Stability against breakup of charges (+3, +2, −2, −2) of masses (3, 1, 1, 1)

Four point charges move in continuous three-dimensional space, with H = Σ pᵢ²/2mᵢ + Σᵢ<ⱼ qᵢqⱼ/rᵢⱼ and ħ = 1. Particles 1 to 4 have charges +3, +2, −2, −2 and masses 3, 1, 1, 1. E is the bottom of the spectrum, at zero total momentum, with identical particles symmetric in space. Labels such as 13 name groups of particles. Is there a bound state, and by how much?

All bounds are rounded outwards (lower ones down, upper ones up), with T and the required −V rounded up. Percentages come from the printed numbers and, except the first trial function's, are rounded down.

By the HVZ theorem the continuum starts at the lowest breakup into two fragments. A trial energy proves binding only against lower bounds on those. A fragment with no attraction counts as 0, and a pair with attraction −g/r and ν = 1/mᵢ + 1/mⱼ has −g²/(2ν). Triples are bounded below by a verified local energy (Barta) or by their pairs. Upper bounds come from Gaussians or from their own breakups. Rounded outwards:
13, 14: g = 6, ν = 4/3, energy −13.5
23, 24: g = 4, ν = 2, energy −4
123, 124: [−13.5178, −13.5000], not shown to be below its pair 13
134: [−17.4941, −17.4515], at least 29% below its pair 13
234: [−4.2208, −4.1920], at least 4.8% below its pair 23

The breakups, up to symmetry, are:
fragments | their charges | energy
13 + 24 | +1, 0 | −17.5
134 + 2 | −1, +2 | [−17.4941, −17.4515]
123 + 4 | +3, −2 | [−13.5178, −13.5000]
234 + 1 | −2, +3 | [−4.2208, −4.1920]
12 + 34 | +5, −4 | 0
The lowest is 13 + 24.

A first trial function is exp(−Σ aᵢⱼrᵢⱼ²), with a₁₃ = a₁₄ = 3.3, a₂₃ = a₂₄ = 0.20 and the rest zero. Its kinetic energy is (3/2)Σaν ≈ (3/2)(2 × 3.3 × 4/3 + 2 × 0.20 × 2) ≈ 14.40. Each ⟨1/r⟩ is √(8/(πΩ)), where Ω is the pair's resistance in a network of conductances aᵢⱼ: Ω₁₂ = 2.652, Ω₁₃ = Ω₁₄ = 0.2944, Ω₂₃ = Ω₂₄ = 2.643, Ω₃₄ = 0.5714. The potential energy is 6 × 0.9799 − 12 × 2.941 − 8 × 0.9816 + 4 × 2.111 ≈ −28.82. The total, about −14.42, is 18% short of −17.5000.

Sums of such Gaussians, symmetrized and with every aᵢⱼ locally optimized as a random search adds terms, under a growing cap on their widths, give in ball arithmetic the upper bounds U. Margins are relative, and rounded down.
Gaussians | U | margin below −17.5000 | seconds
1 | −16.31 | −6.80% | 0.02
3 | −18.17 | 3.82% | 0.08
8 | −18.85 | 7.71% | 0.3
20 | −19.0893 | 9.08% | 1
60 | −19.1310 | 9.32% | 2.8
200 | −19.1342 | 9.33% | 13

U first passes −17.5000 with three Gaussians. The system is bound, by at least 1.63. A separate splitting of H into triples gives E ≥ −20.497, so the binding energy is at most 3.00.

In the last trial state (⟨1/r⟩ is rounded so as to raise the energy, and ⟨r⟩ is uncertified):
pairs | qᵢqⱼ | ⟨1/r⟩ | ⟨r⟩ | ⟨r⟩ of the pair alone
12 | +6 | 1.1836 | 1.09 | –
13, 14 | −6 | 3.4916 | 0.473 | 0.333
23, 24 | −4 | 1.3857 | 1.05 | 0.750
34 | +4 | 1.9041 | 0.703 | –
Its potential energy is thus V ≤ −38.266, and its kinetic energy is found to be T ≤ 12.619/m₁ + 1.3358/m₂ + 6.7963/m₃ + 6.7963/m₄. For other masses the same state, best dilated, gives E ≤ −V²/(4T). That proves binding if it's below each breakup whose fragments don't have opposite charges, since a 1/r tail binds any that do. For example:
change | T | E ≤ | those breakups ≥ | verdict
m₁ × 0.8 | 20.187 | −18.134 | −16.706 (13 + 24) | bound
m₁ × 1.25 | 18.294 | −20.010 | −18.211 (13 + 24) | bound
m₂ × 0.8 | 19.469 | −18.802 | −17.056 (13 + 24) | bound
m₂ × 1.25 | 18.868 | −19.401 | −17.945 (13 + 24) | bound
m₃ × 0.8 | 20.834 | −17.570 | −17.056 (14 + 23) | bound
m₃ × 1.25 | 17.776 | −20.593 | −19.883 (13 + 24) | bound
m₃ and m₄ × 0.8 | 22.533 | −16.246 | −14.924 (13 + 24) | bound
m₃ and m₄ × 1.25 | 16.417 | −22.298 | −20.327 (13 + 24) | bound
At the original masses it's enough that −V ≥ 36.599 > √(4 × 19.135 × 17.5000). The repulsions add up to at most 14.72 and can only raise thresholds, so they could all be 11% stronger.